From DQ towards DQG, one inequality at a time: GeH₃⁺ with Ge–H1 at 2.2 Å, (6e, 7o)

The model geometry is planar D3h, with these bond lengths in Å: each Ge–H 1.53. From there Ge–H1 is set to 2.2 Å, the pieces moving rigidly. H is the Coulomb Hamiltonian of 6 electrons in the 7 natural orbitals of a ¹A₁ CASSCF/cc-pVDZ solution, with 14 inner orbitals (7 a₁, 1 a₂, 3 b₁, 3 b₂) kept full. This finite model is defined by its integrals in double precision, and its lower bounds say nothing about the continuum.

Orbitals (C2v labels; main atomic weights):
1 (a₁): σ(Ge–H2, Ge–H3); Ge 4s 57%, H2/H3 1s 37%
2 (b₂): σ(Ge–H2, Ge–H3); H2/H3 1s 54%, Ge 4p 44%
3 (a₁): σ(Ge–H1); H1 1s 44%, Ge 4p 42%
4 (a₁): σ*(Ge–H1); H1 1s 53%, Ge 4p 19%
5 (a₁): σ*(Ge–H2, Ge–H3); H2/H3 1s 45%, Ge 4p 33%
6 (b₂): σ*(Ge–H2, Ge–H3); Ge 4p 52%, H2/H3 1s 44%
7 (b₁): Ge 4pπ

The determinant Φ with occupations |2220000⟩ lies at −2076.6815 hartree. E is H's lowest singlet eigenvalue, in millihartree (mEh) from there, and −E will be called the correlation energy. Starting from the DQ lower bound, how much does each short violated inequality of type G buy?

Energy bounds are rounded outwards (lower ones down, upper ones up). The gaps and percentages that follow come from the printed numbers.

⟨H⟩ is linear in the one- and two-electron density matrices (the moments), so its minimum under conditions that every state obeys is a lower bound, here certified in interval arithmetic. The minimizing moments are called the optimum. With annihilators a, occupations n = a†a and their total N, ⟨B†B⟩ ≥ 0 for any linear combination B of monomials aa (D), a†a† (Q) or a†a (G). The moments are spin-invariant, and obey the sum rules ⟨X(N − 6)⟩ = ⟨XS_z⟩ = 0 for X = 1 or a†a.

Full CI (152 ¹A₁ functions) gives a state Ψ with the leading weights |2220000⟩ 0.908, |2202000⟩ 0.058, |1120110⟩ 0.0045, |2020200⟩ 0.0038, |2021100⟩ 0.0034, |1121010⟩ 0.0033 and occupations 1.976, 1.966, 1.870, 0.131, 0.027, 0.019, 0.011. Ψ proves E ≤ −73.95 and is numerically exact, so a lower bound's gap to that is its own slack. DQ gives E ≥ −145.3, a gap of 96% of the correlation energy, and DQG gives E ≥ −85.44 (16%, in 0.06 s). Each step below finds a few monomials that expose a violation in the last optimum, imposes the condition on all their combinations (a small block of its matrix), and minimizes again. Progress is given as a share of the way from DQ to DQG. Moments are uncertified, and those of the DQ optimum include the occupations 1.903, 1.875, 1.812, 0.183, 0.073, 0.049, 0.105.

Step 1. The optimum violates G on orbitals 1 [σ(Ge–H2, Ge–H3)], 3 [σ(Ge–H1)], 4 [σ*(Ge–H1)] and 5 [σ*(Ge–H2, Ge–H3)]. Take B₁ = a†₄↑a₃↑, B₂ = a†₃↓a₄↓ and B₃ = a†₁↑a₅↑.
rounded mean of | Ψ | DQ
B₁†B₁ = n₃↑(1−n₄↑) = n₃↑ − n₃↑n₄↑ | 0.930 | 0.903
B₂†B₂ = (1−n₃↓)n₄↓ = n₄↓ − n₃↓n₄↓ | 0.061 | 0.089
B₃†B₃ = (1−n₁↑)n₅↑ = n₅↑ − n₁↑n₅↑ | 0.004 | 0.035
B₁†B₂ = a†₃↑a₄↑a†₃↓a₄↓ = a†₃↑a†₃↓a₄↓a₄↑ | −0.234 | −0.284
B₁†B₃ = a†₃↑a₄↑a†₁↑a₅↑ = −a†₁↑a†₃↑a₅↑a₄↑ | 0.011 | 0.196
B₂†B₃ = a†₄↓a₃↓a†₁↑a₅↑ = −a†₁↑a†₄↓a₅↑a₃↓ | −0.003 | 0.007
For B = B₁ + 2B₂ − 2B₃, the last column gives ⟨B†B⟩ = 0.903 + 4×0.089 + 4×0.035 − 4×0.284 − 4×0.196 − 8×0.007 = −0.577, against 0.234 in Ψ. Then E ≥ −139.4, up by 5.9, and 9.9% of the way.

Step 2. The optimum violates G on orbitals 1, 2 [σ(Ge–H2, Ge–H3)], 3 [σ(Ge–H1)] and 6 [σ*(Ge–H2, Ge–H3)]. Take B₁ = a†₃↑a₆↑ and B₂ = a†₁↑a₂↑.
rounded mean of | Ψ | after step 1
B₁†B₁ = (1−n₃↑)n₆↑ = n₆↑ − n₃↑n₆↑ | 0.002 | 0.024
B₂†B₂ = (1−n₁↑)n₂↑ = n₂↑ − n₁↑n₂↑ | 0.012 | −0.007
B₁†B₂ = a†₆↑a₃↑a†₁↑a₂↑ = a†₁↑a†₆↑a₃↑a₂↑ | 0.000 | 0.033
The last column's −0.007 for B₂ is already impossible, and the cross term makes it worse. For B = B₁ − B₂, ⟨B†B⟩ = 0.024 − 0.007 − 2×0.033 = −0.049, against 0.014 in Ψ. Then E ≥ −138.4, up by 1.0, and 12% of the way.

Step 3. The optimum violates G on orbitals 1 [σ(Ge–H2, Ge–H3)] and 3 [σ(Ge–H1)]. Take B₁ = a†₁↑a₃↓ and B₂ = a†₁↑a₁↓.
rounded mean of | Ψ | after step 2
B₁†B₁ = (1−n₁↑)n₃↓ = n₃↓ − n₁↑n₃↓ | 0.010 | 0.004
B₂†B₂ = (1−n₁↑)n₁↓ = n₁↓ − n₁↑n₁↓ | 0.006 | −0.003
B₁†B₂ = (1 − n₁↑)a†₃↓a₁↓ | 0.000 | 0.020
The last column's −0.003 for B₂ is already impossible, and the cross term makes it worse. For B = B₁ − B₂, ⟨B†B⟩ = 0.004 − 0.003 − 2×0.020 = −0.039, against 0.016 in Ψ. Then E ≥ −137.4, up by 1.0, and 13% of the way.

Step 4. The optimum violates G on orbitals 4 [σ*(Ge–H1)] and 5, 6 [σ*(Ge–H2, Ge–H3)]. Take B₁ = a†₅↑a₆↑ and B₂ = a†₄↑a₆↑.
rounded mean of | Ψ | after step 3
B₁†B₁ = (1−n₅↑)n₆↑ = n₆↑ − n₅↑n₆↑ | 0.009 | 0.014
B₂†B₂ = (1−n₄↑)n₆↑ = n₆↑ − n₄↑n₆↑ | 0.009 | −0.004
B₁†B₂ = −n₆↑a†₄↑a₅↑ | 0.000 | −0.019
The last column's −0.004 for B₂ is already impossible, and the cross term makes it worse. For B = B₁ + B₂, ⟨B†B⟩ = 0.014 − 0.004 − 2×0.019 = −0.028, against 0.018 in Ψ. Then E ≥ −135.6, up by 1.8, and 16% of the way.

Step 5. The optimum violates G on orbitals 1, 2 [σ(Ge–H2, Ge–H3)], 4 [σ*(Ge–H1)] and 6 [σ*(Ge–H2, Ge–H3)]. Take B₁ = a†₂↑a₁↑ and B₂ = a†₄↑a₆↑.
rounded mean of | Ψ | after step 4
B₁†B₁ = n₁↑(1−n₂↑) = n₁↑ − n₁↑n₂↑ | 0.017 | 0.026
B₂†B₂ = (1−n₄↑)n₆↑ = n₆↑ − n₄↑n₆↑ | 0.009 | 0.007
B₁†B₂ = a†₁↑a₂↑a†₄↑a₆↑ = a†₁↑a†₄↑a₆↑a₂↑ | −0.003 | −0.033
In the last column the cross term's size exceeds the Cauchy–Schwarz limit √(0.026×0.007) = 0.013. For B = B₁ + B₂, ⟨B†B⟩ = 0.026 + 0.007 − 2×0.033 = −0.033, against 0.020 in Ψ. Then E ≥ −134.6, up by 1.0, and 18% of the way.

Step 6. The optimum violates G on orbitals 2 [σ(Ge–H2, Ge–H3)] and 7 [Ge 4pπ]. Take B₁ = a†₇↑a₇↓ and B₂ = a†₂↑a₂↓.
rounded mean of | Ψ | after step 5
B₁†B₁ = (1−n₇↑)n₇↓ = n₇↓ − n₇↑n₇↓ | 0.000 | −0.004
B₂†B₂ = (1−n₂↑)n₂↓ = n₂↓ − n₂↑n₂↓ | 0.006 | −0.006
B₁†B₂ = a†₇↓a₇↑a†₂↑a₂↓ = a†₂↑a†₇↓a₇↑a₂↓ | 0.000 | 0.018
The last column's −0.006 for B₂ is already impossible, and the cross term makes it worse. For B = B₁ − B₂, ⟨B†B⟩ = −0.004 − 0.006 − 2×0.018 = −0.046, against 0.006 in Ψ. Then E ≥ −134.2, up by 0.4, and 19% of the way.

Step 7. The optimum violates G on orbitals 1, 2 [σ(Ge–H2, Ge–H3)], 3 [σ(Ge–H1)] and 6 [σ*(Ge–H2, Ge–H3)]. Take B₁ = a†₃↓a₆↓ and B₂ = a†₁↑a₂↑.
rounded mean of | Ψ | after step 6
B₁†B₁ = (1−n₃↓)n₆↓ = n₆↓ − n₃↓n₆↓ | 0.002 | 0.012
B₂†B₂ = (1−n₁↑)n₂↑ = n₂↑ − n₁↑n₂↑ | 0.012 | 0.005
B₁†B₂ = a†₆↓a₃↓a†₁↑a₂↑ = a†₁↑a†₆↓a₃↓a₂↑ | 0.000 | 0.024
In the last column the cross term's size exceeds the Cauchy–Schwarz limit √(0.012×0.005) = 0.008. For B = B₁ − B₂, ⟨B†B⟩ = 0.012 + 0.005 − 2×0.024 = −0.031, against 0.014 in Ψ. Then E ≥ −133.4, up by 0.8, and 20% of the way.

Step 8. The optimum violates G on orbitals 1, 2 [σ(Ge–H2, Ge–H3)], 4 [σ*(Ge–H1)] and 6 [σ*(Ge–H2, Ge–H3)]. Take B₁ = a†₄↓a₆↓ and B₂ = a†₁↑a₂↑.
rounded mean of | Ψ | after step 7
B₁†B₁ = (1−n₄↓)n₆↓ = n₆↓ − n₄↓n₆↓ | 0.009 | 0.010
B₂†B₂ = (1−n₁↑)n₂↑ = n₂↑ − n₁↑n₂↑ | 0.012 | 0.009
B₁†B₂ = a†₆↓a₄↓a†₁↑a₂↑ = a†₁↑a†₆↓a₄↓a₂↑ | −0.002 | −0.025
In the last column the cross term's size exceeds the Cauchy–Schwarz limit √(0.010×0.009) = 0.009. For B = B₁ + B₂, ⟨B†B⟩ = 0.010 + 0.009 − 2×0.025 = −0.031, against 0.017 in Ψ. Then E ≥ −132.9, up by 0.5, and 21% of the way.

Step 9. The optimum violates G on orbitals 1 [σ(Ge–H2, Ge–H3)], 3 [σ(Ge–H1)], 4 [σ*(Ge–H1)] and 5 [σ*(Ge–H2, Ge–H3)]. Take B₁ = a†₅↓a₄↓ and B₂ = a†₁↑a₃↑.
rounded mean of | Ψ | after step 8
B₁†B₁ = n₄↓(1−n₅↓) = n₄↓ − n₄↓n₅↓ | 0.065 | 0.088
B₂†B₂ = (1−n₁↑)n₃↑ = n₃↑ − n₁↑n₃↑ | 0.011 | 0.003
B₁†B₂ = a†₄↓a₅↓a†₁↑a₃↑ = a†₁↑a†₄↓a₅↓a₃↑ | −0.005 | −0.037
In the last column the cross term's size exceeds the Cauchy–Schwarz limit √(0.088×0.003) = 0.016. For B = B₁ + 2B₂, ⟨B†B⟩ = 0.088 + 4×0.003 − 4×0.037 = −0.048, against 0.089 in Ψ. Then E ≥ −132.7, up by 0.2, and 21% of the way.

Step 10. The optimum violates G on orbitals 1, 2 [σ(Ge–H2, Ge–H3)] and 3 [σ(Ge–H1)]. Take B₁ = a†₁↑a₃↓ and B₂ = a†₂↑a₂↓.
rounded mean of | Ψ | after step 9
B₁†B₁ = (1−n₁↑)n₃↓ = n₃↓ − n₁↑n₃↓ | 0.010 | 0.007
B₂†B₂ = (1−n₂↑)n₂↓ = n₂↓ − n₂↑n₂↓ | 0.006 | 0.003
B₁†B₂ = a†₃↓a₁↑a†₂↑a₂↓ = −a†₂↑a†₃↓a₂↓a₁↑ | −0.002 | −0.015
In the last column the cross term's size exceeds the Cauchy–Schwarz limit √(0.007×0.003) = 0.005. For B = B₁ + B₂, ⟨B†B⟩ = 0.007 + 0.003 − 2×0.015 = −0.020, against 0.012 in Ψ. Then E ≥ −132.4, up by 0.3, and 22% of the way.

Some later steps, taken in the same way:
step | type | the block's lowest eigenvalue | E ≥ | of the way | gap over −E
15 | G | −0.013 | −130.0 | 26% | 76%
20 | G | −0.011 | −128.5 | 28% | 74%
30 | G | −0.0065 | −125.3 | 33% | 69%
40 | G | −0.0032 | −124.2 | 35% | 68%

At step 10, withdrawing the block of step 1, 2, 3, 4, 5, 6, 7, 8, 9 or 10 would cost 4.7, under 0.1, 1.4, 1.5, 1.7, 0.4, 1.3, 0.6, 0.4 or 0.3 mEh. After step 40, the whole matrix still has an eigenvalue of −0.16 in G.